A wire network of eight cells at flux 1/3 per square

· 1 2 2 3 ·
4 4 5 2 3 6
7 8 2 2 2 ·

Equal digits mark the unit squares of one cell, and thin wires follow the cells' outlines. With f = 1/3 flux quanta per square, bound the lowest eigenvalue λ of (−i d/ds − a)², where a is the vector potential along a wire and junctions are Kirchhoff. In a superconductor, λ sets the Little–Parks shift of Tc.

Bounds are rounded outwards (lower ones down, upper ones up). Percentages come from the printed bounds.

From the picture's lower left corner, the junctions are at A(2, 3), B(4, 3), C(1, 2), D(2, 2), E(5, 2), F(0, 1), G(1, 1), H(2, 1), I(5, 1), J(1, 0), K(2, 0). A ring of length P whose flux is δ from an integer costs at least (2πδ/P)². Share out each wire's kinetic energy among rings:

cells enclosed | wires | P | flux | level | share | share×level ≥
1 | AC AD CD | 4 | 1/3 | π²/36 | 1/4 | 0.0685
3 | BE BI EI | 6 | 2/3 | π²/81 | 1/4 | 0.0304
5 | DH DH′ | 4 | 1/3 | π²/36 | 1/4 | 0.0685
6 | EI EI′ | 4 | 1/3 | π²/36 | 1/4 | 0.0685
2, 5 | AB AD BI DH HK IK | 12 | 7/3 | π²/324 | 3/4 | 0.0228
7, 8 | FG FJ GH HK JK | 6 | 2/3 | π²/81 | 1/4 | 0.0304
4, 5, 7 | CD CF DH′ FJ GH GJ | 10 | 4/3 | π²/225 | 3/4 | 0.0328
1, 2, 3, 4, 5, 8 | AB AC BE CF EI FG GJ IK JK | 16 | 13/3 | π²/576 | 1/4 | 0.0042

No wire's shares may exceed 1 in all, and each wire collects share×level from every ring through it. The phase θ is for later.

wire | cells beside it | ℓ | θ = 2πf∫x dy | share used | cost per probability
AB | 2 | 2 | 0 | 1 | 0.0228 + 0.0042 = 0.0270
AC | 1 | 2 | −2π/3 | 1/2 | 0.0685 + 0.0042 = 0.0727
AD | 1, 2 | 1 | −4π/3 | 1 | 0.0685 + 0.0228 = 0.0913
BE | 3 | 2 | −10π/3 | 1/2 | 0.0304 + 0.0042 = 0.0346
BI | 2, 3 | 3 | −16π/3 | 1 | 0.0304 + 0.0228 = 0.0532
CD | 1, 4 | 1 | 0 | 1 | 0.0685 + 0.0328 = 0.1013
CF | 4 | 2 | 0 | 1 | 0.0328 + 0.0042 = 0.0370
DH | 4, 5 | 1 | −4π/3 | 1 | 0.0685 + 0.0228 = 0.0913
DH′ | 2, 5 | 3 | −2π | 1 | 0.0685 + 0.0328 = 0.1013
EI | 3, 6 | 1 | −10π/3 | 3/4 | 0.0304 + 0.0685 + 0.0042 = 0.1031
EI′ | 6 | 3 | −4π | 1/4 | 0.0685
FG | 4, 7 | 1 | 0 | 1/2 | 0.0304 + 0.0042 = 0.0346
FJ | 7 | 2 | 0 | 1 | 0.0304 + 0.0328 = 0.0632
GH | 4, 8 | 1 | 0 | 1 | 0.0304 + 0.0328 = 0.0632
GJ | 7, 8 | 1 | −2π/3 | 1 | 0.0328 + 0.0042 = 0.0370
HK | 2, 8 | 1 | −4π/3 | 1 | 0.0228 + 0.0304 = 0.0532
IK | 2 | 4 | −10π/3 | 1 | 0.0228 + 0.0042 = 0.0270
JK | 8 | 1 | 0 | 1/2 | 0.0304 + 0.0042 = 0.0346

The cheapest wire bounds the whole, so λ ≥ 0.0270, set by AB and IK. From above, London's trial state has constant modulus. If its phase winds (0, 2, 1, 1, 0, 0, 0, 0) times around the cells, its loop currents 2πj obey Kirchhoff's equations, with lengths as resistances and winding − flux as the source:

4j₁ − j₂ − j₄ = −1/3
−j₁ + 14j₂ − 3j₃ − 3j₅ − j₈ = 2 − 2
−3j₂ + 6j₃ − j₆ = 1 − 2/3
−j₁ + 6j₄ − j₅ − j₇ − j₈ = 1 − 2/3
−3j₂ − j₄ + 4j₅ = −1/3
−j₃ + 4j₆ = −1/3
−j₄ + 4j₇ − j₈ = −1/3
−j₂ − j₄ − j₇ + 4j₈ = −1/3

Thus j ≈ (−0.09750, −0.03541, 0.02500, −0.02126, −0.11521, −0.07708, −0.12056, −0.12764), and Σj×(right side) ≈ 0.18058. Times 4π², over the total length 32, this gives λ ≤ 0.2228. The windings (0, 3, 1, 1, 0, 0, 0, 0) give the next-lowest value, 0.2681.

Solving on each wire gives an exact count. The levels below k² number Σ⌊kℓ/π⌋ plus the negative pivots of the Hermitian matrix with diagonal Σ cot kℓ and off-diagonals −Σexp(iθ)/sin kℓ.

Here every kℓ is below π, so only the pivots count.

k | pivots, A to K | count
0.393 | 4.41, 1.96, 3.85, 4.40, 2.69, 3.72, 5.40, 5.00, 0.445, 3.86, 0.016 | 0
0.3931 | 4.41, 1.96, 3.85, 4.40, 2.69, 3.72, 5.40, 5.00, 0.442, 3.86, −0.00072 | 1

The count gives 0.154449 ≤ λ ≤ 0.154528. The rings reach 17% of that upper bound, and London's exceeds it by 44%.

The three methods at this and other fields:

flux f | rings' bound, best shares | λ | London's bound | windings
1/16 | 0.0199 | 0.0423 to 0.0424 | 0.0438 | (0, 1, 0, 0, 0, 0, 0, 0)
1/8 | 0.0368 | 0.0736 to 0.0737 | 0.0883 | (0, 1, 0, 0, 0, 0, 0, 0)
3/16 | 0.0503 | 0.138 to 0.139 | 0.173 | (0, 1, 0, 1, 0, 0, 0, 0)
1/4 | 0.0503 | 0.160 to 0.161 | 0.189 | (0, 2, 1, 1, 0, 0, 0, 0)
1/3 | 0.0288 | 0.154449 to 0.154528 | 0.223 | (0, 2, 1, 1, 0, 0, 0, 0)
3/8 | 0.0385 | 0.154 to 0.155 | 0.271 | (0, 3, 1, 1, 0, 0, 0, 0)
1/2 | 0.0655 | 0.159 to 0.160 | 0.359 | (0, 3, 1, 1, 1, 0, 1, 0)